He⁺ at the focus of a paraboloid and in an electric field of 0.008, m = 2: a lower bound from the local energy, built term by term

An electron moves at distance r from a nucleus of charge 2 fixed at the origin. An electric field of 0.008 is parallel to z. A hard wall confines it to r − z ≤ 8. E is the lowest level with angular momentum 2 about the z axis. In atomic units
  H = −∇²/2 + V, with V = z/125 − 2/r.
A large variational calculation gives E ≈ −0.168556 (computed). The task is to prove a lower bound without a basis set.

The configurations are |z| ≤ r with r − z ≤ 8. The lowest state is unique and has no nodes beyond those that its symmetry forces, so it is χ times a function of r and z, where χ = (x + iy)². As ∇²χ = 0, ∇²(χf) = χΔf, where Δf = ∇²f + 2∇χ·∇f/χ. Then
  |∇r|² = 1, |∇z|² = 1, ∇r·∇z = z/r, Δr = 6/r, Δz = 0.

The local energy of φ = χ exp(−S) is
  W = Hφ/φ = V + ΔS/2 − |∇S|²/2.
For any state ψ of this form, integration by parts gives ⟨ψ|H − W|ψ⟩ = ∫|∇ψ − ψ∇φ/φ|²/2 ≥ 0, so E ≥ inf W (Barta's inequality). Here S must be finite inside the region. It may have cusps, but no kink across a surface, which would add a delta function to W. W is concave in the coefficients of S, so optimizing them is a convex problem with one constraint for each configuration, and only a few constraints are active. Adding a multiple of f to S changes W at the rate Δf/2 − ∇S·∇f. It can raise the best bound by at most its coefficient times the sum of these rates, weighted by the active constraints' Lagrange multipliers. Limits are for ε → 0⁺. Where W diverges, the constraint is that its leading coefficient is not negative, and the rates are those of that coefficient. The rates use the printed coefficients. Multipliers and optimized values are only computed. The multipliers add up to 1, apart from those where W diverges, and negligible ones are left out. “Proved” means that W ≥ the bound, with its denominators cleared, was verified rigorously for all configurations by Bernstein subdivision. Proved bounds are rounded down, and the gaps and their percentages come from the bounds and E as printed.

Start with S = αr + βz + γ ln(8 − r + z), for which
  W = (3α − 2)/r + z/125 − 3γ/(r(8 − r + z)) − γ/(8 − r + z)² + γz/(r(8 − r + z)²) − (α − γ/(8 − r + z))²/2 − (β + γ/(8 − r + z))²/2 − z(α − γ/(8 − r + z))(β + γ/(8 − r + z))/r.
With γ = −0.8, β = 0.08 and α = 0.583, E ≥ −0.1802 is proved, which leaves a gap of 0.012 to the computed E.
At the optimum, the active constraints are:
  (1) r = 5, z = −0.4 (at 95° to +z): multiplier 0.68
  (2) r = 2.3, z = 2.3 (along +z): W = −α²/2 − αβ − β²/2 + 30α/23 − 15γ/92 − 24471/28750, multiplier 0.32
Constraint (2) lies on r = ℓ, z = ℓ for some ℓ, where
  W = (24α − 3γ − 16)/(8ℓ) − (α + β)²/2 + ℓ/125.

Each new term comes from a scan of simple ones, with constants sized from the variational wave function. Every candidate in turn is added, with all the coefficients roughly optimized, and one is picked by how much of the gap it closes, with a penalty for a long Δf. The other candidates shown are sampled afterwards, favouring those that gain, but leaving out any that beat it or nearly tie. Pairs of the candidates shown are tried too, though some may be skipped. A pair is kept only if it looks clearly better than those tried that include the term picked and have no tiny coefficient. The search also tries dropping a term that it added earlier, or changing any constant in it. These tries are reported only when they are adopted.

Round 1. About 50 candidates are tried for a term δf, including these:
  f = ln(10 + z²), Δf = 2/(10 + z²) − 4z²/(10 + z²)².
  f = z³/(2 + r)², Δf = 6z/(2 + r)² − 24z³/(r(2 + r)³) + 6z³/(2 + r)⁴.
  f = z³/(5 + r)², Δf = 6z/(5 + r)² − 24z³/(r(5 + r)³) + 6z³/(5 + r)⁴.
  f = (r − z)², Δf = 16 − 16z/r.
With all the coefficients optimized again:
  f | rates at (1), (2) | weighted sum | best δ | bound
  ln(10 + z²) | 0.072, −0.18 | −0.0086 | no gain (meaning under about 1% of what is left to gain)
  z³/(2 + r)² | −0.022, −0.68 | −0.23 | −0.018 | −0.1773
  z³/(5 + r)² | −0.011, −0.18 | −0.065 | −0.046 | −0.1782
  (r − z)² | −4.4, 0 | −3.0 | −0.0028 | −0.1722
Keep (r − z)², so that S = αr + βz + γ ln(8 − r + z) + δ(r − z)².
With δ = −0.0028, γ = −0.998, β = 0.09 and α = 0.557, E ≥ −0.1723 is proved, which leaves a gap of 0.0037.
At the optimum, the active constraints are:
  (1) r = 3.6, z = 1 (at 74° to +z): multiplier 0.84
  (2) r = 5.5, z = −0.86 (at 99° to +z): multiplier 0.16

Round 2. About 45 candidates are tried for a term ηf, including these:
  f = r²/(10 + r), Δf = 14/(10 + r) − 10r/(10 + r)² + 2r²/(10 + r)³.
  f = ln(3 + r − z), Δf = 6/(r(3 + r − z)) − 2/(3 + r − z)² + 2z/(r(3 + r − z)²).
  f = 1/(20 + r + z), Δf = −6/(r(20 + r + z)²) + 4/(20 + r + z)³ + 4z/(r(20 + r + z)³).
  f = (r − z)⁴, Δf = 48(r − z)³/r.
  f = z²/(10 + r), Δf = 2/(10 + r) − 10z²/(r(10 + r)²) + 2z²/(10 + r)³.
With all the coefficients optimized again:
  f | rates at (1), (2) | weighted sum | best η | bound
  r²/(10 + r) | 0.099, −0.36 | 0.026 | 0.031 | −0.1716
  ln(3 + r − z) | 0.0216, −0.154 | −0.0065 | −0.0077 | −0.1722
  1/(20 + r + z) | 0.00016, 0.00011 | 0.00015 | 17 | −0.1697
  (r − z)⁴ | 76, −800 | −64 | −0.0000012 | −0.1722
  z²/(10 + r) | 0.052, −0.0076 | 0.042 | 0.021 | −0.1716
Keep 1/(20 + r + z), so that S = αr + βz + γ ln(8 − r + z) + δ(r − z)² + η/(20 + r + z).
With η = 17, δ = −0.0027, γ = −0.998, β = 0.121 and α = 0.585, E ≥ −0.16973 is proved, which leaves a gap of 0.0012.
At the optimum, the active constraints are:
  (1) r = 4.1, z = 1.5 (at 69° to +z): multiplier 0.77
  (2) r = 6, z = −0.4 (at 94° to +z): multiplier 0.17
  (3) r = 1.3, z = −1.3 (along −z): multiplier 0.06
Constraint (3) lies on r = ℓ, z = −ℓ for some ℓ, where
  W = (1200α − 3η − 800)/(400ℓ) + 16δ − ℓ/125 − 3γ/(2ℓ(4 − ℓ)) − γ/(2(4 − ℓ)²) − (α − β + 8δℓ − γ/(4 − ℓ))²/2.

Round 3. About 45 candidates are tried for a term ζf, including these:
  f = 1/(5 + r + z), Δf = −6/(r(5 + r + z)²) + 4/(5 + r + z)³ + 4z/(r(5 + r + z)³).
  f = 1/(2 + r + z), Δf = −6/(r(2 + r + z)²) + 4/(2 + r + z)³ + 4z/(r(2 + r + z)³).
  f = r²/(10 + r).
One more from the sample is left out, because its weighted sum of rates is unreliable.
With all the coefficients optimized again:
  f | rates at (1), (2), (3) | weighted sum | best ζ | bound
  1/(5 + r + z) | 0.0037, 0.0026, −0.092 | −0.0022 | −0.65 | −0.16893
  1/(2 + r + z) | 0.0090, 0.0062, −0.58 | −0.027 | −0.089 | −0.16906
  r²/(10 + r) | 0.050, −0.39, 0.40 | −0.0038 | no gain
Keep 1/(5 + r + z), so that S = αr + βz + γ ln(8 − r + z) + δ(r − z)² + η/(20 + r + z) + ζ/(5 + r + z).
With ζ = −0.6, η = 31.4, δ = −0.0027, γ = −0.9986, β = 0.1384 and α = 0.6018, E ≥ −0.16895 is proved, which leaves a gap of 0.00039.
At the optimum, the active constraints are:
  (1) r = 4.9, z = 2.3 (at 62° to +z): multiplier 0.597
  (2) r = 2.45, z = −0.13 (at 93° to +z): multiplier 0.28
  (3) r = 4.34, z = −2.02 (at 118° to +z): multiplier 0.12
  (4) r = 6.8, z = 0.4 (at 87° to +z): multiplier 0.003

Round 4. About 40 candidates are tried for a term κf, including these:
  f = (r − z)²/(2 + r), Δf = 4(16 + 11r + 5z + 2r² + 2rz)(r − z)/(r(2 + r)³).
  f = r², Δf = 14. It makes ε²W → −2κ² at r = 1/ε, z = 1/ε, so κ = 0.
  f = z³/(10 + r)², Δf = 6z/(10 + r)² − 24z³/(r(10 + r)³) + 6z³/(10 + r)⁴.
  f = 1/(2 + r + z).
  f = (r − z)⁴.
Two more from the sample are left out, because their weighted sums of rates are unreliable.
With all the coefficients optimized again:
  f | rates at (1), (2), (3), (4) | weighted sum | best κ | bound
  (r − z)²/(2 + r) | 0.268, 0.545, −2.53, −1.13 | 0.0056 | no gain
  z³/(10 + r)² | 0.0084, −0.0025, 0.030, 0.0050 | 0.0079 | no gain
  1/(2 + r + z) | 0.0081, −0.0098, −0.0055, 0.0058 | 0.0014 | 0.064 | −0.16886
  (r − z)⁴ | 56, 110, −1000, −700 | −58 | −0.00000089 | −0.16888
Keep 1/(2 + r + z), so that S = αr + βz + γ ln(8 − r + z) + δ(r − z)² + η/(20 + r + z) + ζ/(5 + r + z) + κ/(2 + r + z).
With κ = 0.06, ζ = −1.04, η = 36, δ = −0.0027, γ = −0.999, β = 0.14278 and α = 0.60593, E ≥ −0.16888 is proved, which leaves a gap of 0.00032.
At the optimum, the active constraints are:
  (1) r = 5.1, z = 2.5 (at 61° to +z): multiplier 0.5359
  (2) r = 2.6, z = 0 (at 90° to +z): multiplier 0.33
  (3) r = 4.5, z = −1.9 (at 115° to +z): multiplier 0.13
  (4) r = 1, z = −1 (along −z): multiplier 0.004
  (5) r = 3.2, z = −3.2 (along −z): multiplier 0.0001

Round 5. About 40 candidates are tried for a term νf, including these:
  f = rz, Δf = 8z/r. It makes ε²W → −2ν² at r = 1/ε, z = 1/ε, so ν = 0.
  f = (r − z)⁴.
  f = (r − z)³, Δf = 30r + 30z²/r − 60z.
  f = z/(5 + r)², Δf = 6z/(5 + r)⁴ − 16z/(r(5 + r)³).
  f = ln(1 + z²), Δf = 2/(1 + z²) − 4z²/(1 + z²)².
With all the coefficients optimized again:
  f | rates at (1), (2), (3), (4), (5) | weighted sum | best ν | bound
  (r − z)⁴ | 54, 110, −1100, 140, −1500 | −77 | −0.00000090 | −0.16881
  (r − z)³ | 12, 23, −150, 41, −210 | −5.3 | −0.000014 | −0.16880
  z/(5 + r)² | −0.0025, 0.0014, 0.0081, 0.049, 0.018 | 0.00037 | 0.069 | −0.16885
  ln(1 + z²) | −0.30, 1, −0.93, −0.77, −1.0 | 0.045 | no gain
Keep (r − z)³, so that S = αr + βz + γ ln(8 − r + z) + δ(r − z)² + η/(20 + r + z) + ζ/(5 + r + z) + κ/(2 + r + z) + ν(r − z)³.
With ν = −0.000014, κ = 0.06, ζ = −1.03, η = 35.7, δ = −0.00256, γ = −1, β = 0.14296 and α = 0.60485, E ≥ −0.16881 is proved, which leaves a gap of 0.00025.

In all, S = 0.60485r + 0.14296z − ln(8 − r + z) − 0.00256(r − z)² + 35.7/(20 + r + z) − 1.03/(5 + r + z) + 0.06/(2 + r + z) − 0.000014(r − z)³
gives E ≥ −0.16881. The gap is 2.2% of the first one. Optimized, all the terms give −0.16880, and leaving out one that was added earlier would give:
  without (r − z)²: −0.1727
  without 1/(20 + r + z): −0.16960
  without 1/(5 + r + z): −0.16900
  without 1/(2 + r + z): −0.16887